A sum of squares for a Kitaev–Γ model on an infinite chain with third-neighbour bonds

Each site has a spin ½ with Pauli matrices X, Y, Z, and a string is a product of these. H is the sum of h over all shifts of the site numbers. Enclose the ground-state energy per site, e₀, for
  (a) h = 2Z₁Z₂ + 3X₁X₄ − X₁Y₂ − Y₁X₂ + 2Y₁Z₄ + 2Z₁Y₄
  (b) h = X₁X₂ + 3Z₁Z₄ + 2Y₁Z₂ + 2Z₁Y₂ + X₁Y₄ + Y₁X₄

Bounds are rounded outwards (lower ones down, upper ones up). Unless stated otherwise, percentages come from the rounded numbers as printed.

(a) Giving each term its own lowest eigenvalue, e₀ ≥ −11. The aim is to write the energy as a constant plus squares A†A, whose means cannot be negative. H is unchanged by shifts. Average the ground state over them, and write ≃ between operators that then have equal means. In A†A, two strings with real coefficients leave a cross term only if they commute, and a relative factor i reverses that. Take
  A₁ = 8X₁ + 7X₄ + Y₅ − 2iY₁Z₂ + 6iZ₁Z₄ − 6iY₁Y₄
    A₁†A₁ = 190 + 184X₁X₄ + 16X₁Y₅ + 32Z₁Z₂ + 180Y₁Z₄ + 180Z₁Y₄ + 14X₄Y₅ + 24Z₂Y₄ ≃ 190 + 184X₁X₄ + 16X₁Y₅ + 32Z₁Z₂ + 180Y₁Z₄ + 180Z₁Y₄ + 14X₁Y₂ + 24Z₁Y₃
  A₂ = 6Z₂ − Z₄ − 2Y₄ + 3Z₃ + iX₁X₂ − iZ₁X₂ + 4iY₂X₅
    A₂†A₂ = 68 − 12Z₂Z₄ − 24Z₂Y₄ + 36Z₂Z₃ − 12X₁Y₂ + 12Z₁Y₂ + 48X₂X₅ − 6Z₃Z₄ − 12Z₃Y₄ ≃ 68 − 12Z₁Z₃ − 24Z₁Y₃ + 30Z₁Z₂ − 12X₁Y₂ + 48X₁X₄
  A₃ = 6Z₄ + Z₃ + 4Z₅ + 2iX₁Y₄ + 3iX₄X₅ − 3iY₄Y₅
    A₃†A₃ = 75 + 12Z₃Z₄ + 66Z₄Z₅ + 24X₁X₄ − 60Y₄X₅ − 60X₄Y₅ + 8Z₃Z₅ − 12X₁Y₅ ≃ 75 + 78Z₁Z₂ + 24X₁X₄ − 60Y₁X₂ − 60X₁Y₂ + 8Z₁Z₃ − 12X₁Y₅
Let W = 2A₁†A₁ + 2A₂†A₂ + 3A₃†A₃, and compare it with the energy term by term:
operator | coefficient in W | in 180h
Z₁Z₂ | 2·32 + 2·30 + 3·78 = 358 | 360
X₁X₄ | 2·184 + 2·48 + 3·24 = 536 | 540
X₁Y₂ | 2·14 + 2·(−12) + 3·(−60) = −176 | −180
Y₁X₂ | 3·(−60) = −180 | −180
Y₁Z₄ | 2·180 = 360 | 360
Z₁Y₄ | 2·180 = 360 | 360
X₁Y₅ | 2·16 + 3·(−12) = −4 | 0
Z₁Y₃ | 2·24 + 2·(−24) = 0 | 0
Z₁Z₃ | 2·(−12) + 3·8 = 0 | 0
1 | 2·190 + 2·68 + 3·75 = 741 | 0
So 180h ≃ W − 741 + 2Z₁Z₂ + 4X₁X₄ − 4X₁Y₂ + 4X₁Y₅. As ⟨W⟩ ≥ 0 and no string's mean exceeds 1 in size, e₀ ≥ (−741 − 2 − 4 − 4 − 4)/180 = −151/36 ≥ −4.1945.

For an upper bound, take the state (unnormalized, with Z = 1 on ↑), repeated every two sites:
  (3 + 2i)|↑↑⟩ + 7|↑↓⟩ − 2|↓↑⟩ + (−3 + 2i)|↓↓⟩ on sites 2 and 5, with ⟨X₂⟩ = −54/79, ⟨Y₂⟩ = 36/79, ⟨Z₂⟩ = 45/79, ⟨X₅⟩ = 54/79, ⟨Y₅⟩ = −36/79, ⟨Z₅⟩ = −45/79, ⟨X₂X₅⟩ = −38/79, ⟨Y₂Z₅⟩ = ⟨Z₂Y₅⟩ = −20/79
A term's mean is the product of its parts' means in the blocks. The terms of h and of its shift by 1 give e₀ ≤ [2·(−45/79)·(45/79) + 3·(54/79)·(−54/79) − (54/79)·(36/79) − (−36/79)·(−54/79) + 2·(−36/79)·(45/79) + 2·(−45/79)·(36/79) + 2·(45/79)·(−45/79) + 3·(−38/79) − (−54/79)·(−36/79) − (36/79)·(54/79) + 2·(−20/79) + 2·(−20/79)]/2 ≤ −3.7197.

Hence −4.1945 ≤ e₀ ≤ −3.7197, a gap of 13% of the trial energy's depth below the spectrum's mean (at 0). A ring of 12 sites gives −3.772 (uncertified). Of the unrounded lower bound's slack in that ring, in shares rounded to add up, the squares in turn hold 13%, 51%, 24%, and the leftover terms 12%.

(b) Term by term, e₀ ≥ −10. Average as before. Take
  A₁ = 2Z₃ − 6Z₁ + Y₃ − 4Z₄ + 3iX₁Z₂ + 3iX₁X₄ − 3iY₁Y₄
    A₁†A₁ = 84 − 24Z₁Z₃ − 16Z₃Z₄ − 12Z₁Y₃ + 66Z₁Z₄ + 36Y₁Z₂ + 60Y₁X₄ + 60X₁Y₄ − 8Y₃Z₄ + 18Z₂X₄ ≃ 84 − 24Z₁Z₃ − 16Z₁Z₂ − 12Z₁Y₃ + 66Z₁Z₄ + 28Y₁Z₂ + 60Y₁X₄ + 60X₁Y₄ + 18Z₁X₃
  A₂ = Z₂ − 9X₄ − 2X₃ − 5iZ₃Z₄ + 6iZ₁Y₄ + iY₃Y₄ − 2iZ₄Z₅
    A₂†A₂ = 152 − 18Z₂X₄ − 4Z₂X₃ + 46X₃X₄ + 94Z₃Y₄ + 108Z₁Z₄ + 38Y₃Z₄ + 36Y₄Z₅ + 20Z₃Z₅ + 12Z₁Y₃ ≃ 152 − 18Z₁X₃ − 4Z₁X₂ + 46X₁X₂ + 94Z₁Y₂ + 108Z₁Z₄ + 74Y₁Z₂ + 20Z₁Z₃ + 12Z₁Y₃
  A₃ = 2Z₂ − 4Y₂ − 3Z₁ + 2Y₁ − 4iZ₁X₂ + 3iX₁Y₂ − iX₂Z₃
    A₃†A₃ = 59 + 20Z₁Z₂ + 32Y₁Z₂ + 52Z₁Y₂ + 28X₁X₂ + 4Y₂Z₃ + 2Y₁Y₂ + 8Z₂Z₃ + 8Z₁Z₃ ≃ 59 + 28Z₁Z₂ + 36Y₁Z₂ + 52Z₁Y₂ + 28X₁X₂ + 2Y₁Y₂ + 8Z₁Z₃
Let W = 2A₁†A₁ + 2A₂†A₂ + A₃†A₃:
operator | in W | in 120h
X₁X₂ | 2·46 + 28 = 120 | 120
Z₁Z₄ | 2·66 + 2·108 = 348 | 360
Y₁Z₂ | 2·28 + 2·74 + 36 = 240 | 240
Z₁Y₂ | 2·94 + 52 = 240 | 240
X₁Y₄ | 2·60 = 120 | 120
Y₁X₄ | 2·60 = 120 | 120
Z₁Z₃ | 2·(−24) + 2·20 + 8 = 0 | 0
Z₁Z₂ | 2·(−16) + 28 = −4 | 0
Z₁Y₃ | 2·(−12) + 2·12 = 0 | 0
Z₁X₃ | 2·18 + 2·(−18) = 0 | 0
Z₁X₂ | 2·(−4) = −8 | 0
Y₁Y₂ | 2 | 0
1 | 2·84 + 2·152 + 59 = 531 | 0
So 120h ≃ W − 531 + 12Z₁Z₄ + 4Z₁Z₂ + 8Z₁X₂ − 2Y₁Y₂. Thus e₀ ≥ (−531 − 12 − 4 − 8 − 2)/120 = −557/120 ≥ −4.6417.

For an upper bound, take the state, repeated every two sites:
  (1 − 2i)|↑↑⟩ − 7|↓↑⟩ + (−1 − 2i)|↓↓⟩ on sites 2 and 3, with ⟨X₂⟩ = −14/59, ⟨Y₂⟩ = ⟨Y₂Z₃⟩ = ⟨Z₂Y₃⟩ = −28/59, ⟨Z₂⟩ = −49/59, ⟨X₃⟩ = 14/59, ⟨Y₃⟩ = 28/59, ⟨Z₃⟩ = 49/59, ⟨X₂X₃⟩ = 6/59
The terms of h and of its shift by 1 give e₀ ≤ [(14/59)·(−14/59) + 3·(49/59)·(−49/59) + 2·(28/59)·(−49/59) + 2·(49/59)·(−28/59) + (14/59)·(−28/59) + (28/59)·(−14/59) + 6/59 + 3·(−49/59)·(49/59) + 2·(−28/59) + 2·(−28/59) + (−14/59)·(28/59) + (−28/59)·(14/59)]/2 ≤ −4.0091.

Hence −4.6417 ≤ e₀ ≤ −4.0091, a gap of 16% of the trial energy's depth below the spectrum's mean (at 0). A ring of 12 sites gives −4.112. The squares hold 17%, 51%, 11%, and the leftover terms 21%.